The Jordan–Wigner solution of an XY model with three-spin terms on an open chain of four sites

Each site has a spin ½ with Pauli matrices X, Y, Z, and a string is a product of these. Enclose the lowest eigenvalue E₀ of
  (a) H = −X₁X₂ − X₂X₃ − X₃X₄ − Y₁Y₂ + Y₂Y₃ − Y₃Y₄ − X₁Z₂X₃ − X₂Z₃X₄
  (b) H = −2X₁X₂ − 2X₂X₃ − 2X₃X₄ − 2Y₁Y₂ − 3Y₂Y₃ − 2Y₃Y₄ + 2X₁Z₂X₃ + 2X₂Z₃X₄
  (c) H = −3X₁X₂ + X₂X₃ − 3X₃X₄ − 3Y₁Y₂ − 3Y₂Y₃ − 3Y₃Y₄ + X₁Z₂X₃ + X₂Z₃X₄
  (d) H = −X₁X₂ − X₂X₃ − X₃X₄ − 2Y₁Y₂ − 2Y₂Y₃ − 2Y₃Y₄ − 2X₁Z₂X₃ − 2X₂Z₃X₄

Bounds, including intermediate ones, are rounded outwards (lower ones down, upper ones up). Percentages come from the rounded numbers as printed.

(a) Let aⱼ = Z₁⋯Zⱼ₋₁Xⱼ and bⱼ = Z₁⋯Zⱼ₋₁Yⱼ, which all anticommute and square to 1. Then X₁X₂ = ia₂b₁, X₂X₃ = ia₃b₂, X₃X₄ = ia₄b₃, Y₁Y₂ = ia₁b₂, Y₂Y₃ = ia₂b₃, Y₃Y₄ = ia₃b₄, X₁Z₂X₃ = ia₃b₁, X₂Z₃X₄ = ia₄b₂. So H = Σ Mⱼₖ iaⱼbₖ. Rotating the a's and the b's separately makes M diagonal, so the levels are Σ ±ε over its singular values ε.

Here M = [[0, −1, 0, 0], [−1, 0, 1, 0], [−1, −1, 0, −1], [0, −1, −1, 0]] and MMᵀ = [[1, 0, 1, 1], [0, 2, 1, −1], [1, 1, 3, 1], [1, −1, 1, 2]], with characteristic polynomial x⁴ − 8x³ + 18x² − 9x + 1. Its roots x = ε² give
  0.39 < ε < 0.4, where it goes from about 0.020 to −0.011
  0.69 < ε < 0.7, where it goes from about −0.017 to 0.028
  1.76 < ε < 1.77, where it goes from about 0.13 to −0.19
  2.06 < ε < 2.07, where it goes from about −0.11 to 0.65
The lowest level is at least −0.4 − 0.7 − 1.77 − 2.07 = −4.94 and at most −4.900.

So −4.940 ≤ E₀ ≤ −4.900, and the gap 2ε to the next level is at least 0.78. The term-by-term bound, −8, is 62% deeper than this lower bound.

(b) Here M = [[0, −2, 0, 0], [−2, 0, −3, 0], [2, −2, 0, −2], [0, 2, −2, 0]] and MMᵀ = [[4, 0, 4, −4], [0, 13, −4, 6], [4, −4, 12, −4], [−4, 6, −4, 8]], with characteristic polynomial x⁴ − 37x³ + 388x² − 1216x + 256. Its roots x = ε² give
  0.47 < ε < 0.48, where it goes from about 5.9 to −4.0
  2.3 < ε < 2.31, where it goes from about −13 to 4.2
  3.13 < ε < 3.14, where it goes from about 3.9 to −28
  4.65 < ε < 4.66, where it goes from about −89 to 300
The lowest level is at least −0.48 − 2.31 − 3.14 − 4.66 = −10.59 and at most −10.550.

So −10.590 ≤ E₀ ≤ −10.550, and the gap 2ε to the next level is at least 0.94. The term-by-term bound, −17, is 61% deeper than this lower bound.

(c) Here M = [[0, −3, 0, 0], [−3, 0, −3, 0], [1, 1, 0, −3], [0, 1, −3, 0]] and MMᵀ = [[9, 0, −3, −3], [0, 18, −3, 9], [−3, −3, 11, 1], [−3, 9, 1, 10]], with characteristic polynomial x⁴ − 48x³ + 730x² − 4005x + 6561. Its roots x = ε² give
  1.69 < ε < 1.7, where it goes from about 25 to −5.3
  2.55 < ε < 2.56, where it goes from about −25 to 0.97
  3.78 < ε < 3.79, where it goes from about 32 to −35
  4.92 < ε < 4.93, where it goes from about −124 to 247
The lowest level is at least −1.7 − 2.56 − 3.79 − 4.93 = −12.98 and at most −12.940.

So −12.980 ≤ E₀ ≤ −12.940, and the gap 2ε to the next level is at least 3.38. The term-by-term bound, −18, is 39% deeper than this lower bound.

(d) Here M = [[0, −2, 0, 0], [−1, 0, −2, 0], [−2, −1, 0, −2], [0, −2, −1, 0]] and MMᵀ = [[4, 0, 2, 4], [0, 5, 2, 2], [2, 2, 9, 2], [4, 2, 2, 5]], with characteristic polynomial x⁴ − 23x³ + 159x² − 345x + 16. Its roots x = ε² give
  0.21 < ε < 0.22, where it goes from about 1.1 to −0.33
  2.13 < ε < 2.14, where it goes from about −0.64 to 1.5
  2.44 < ε < 2.45, where it goes from about 0.56 to −2.1
  3.52 < ε < 3.53, where it goes from about −30 to 14
The lowest level is at least −0.22 − 2.14 − 2.45 − 3.53 = −8.34 and at most −8.300.

So −8.340 ≤ E₀ ≤ −8.300, and the gap 2ε to the next level is at least 0.42. The term-by-term bound, −13, is 56% deeper than this lower bound.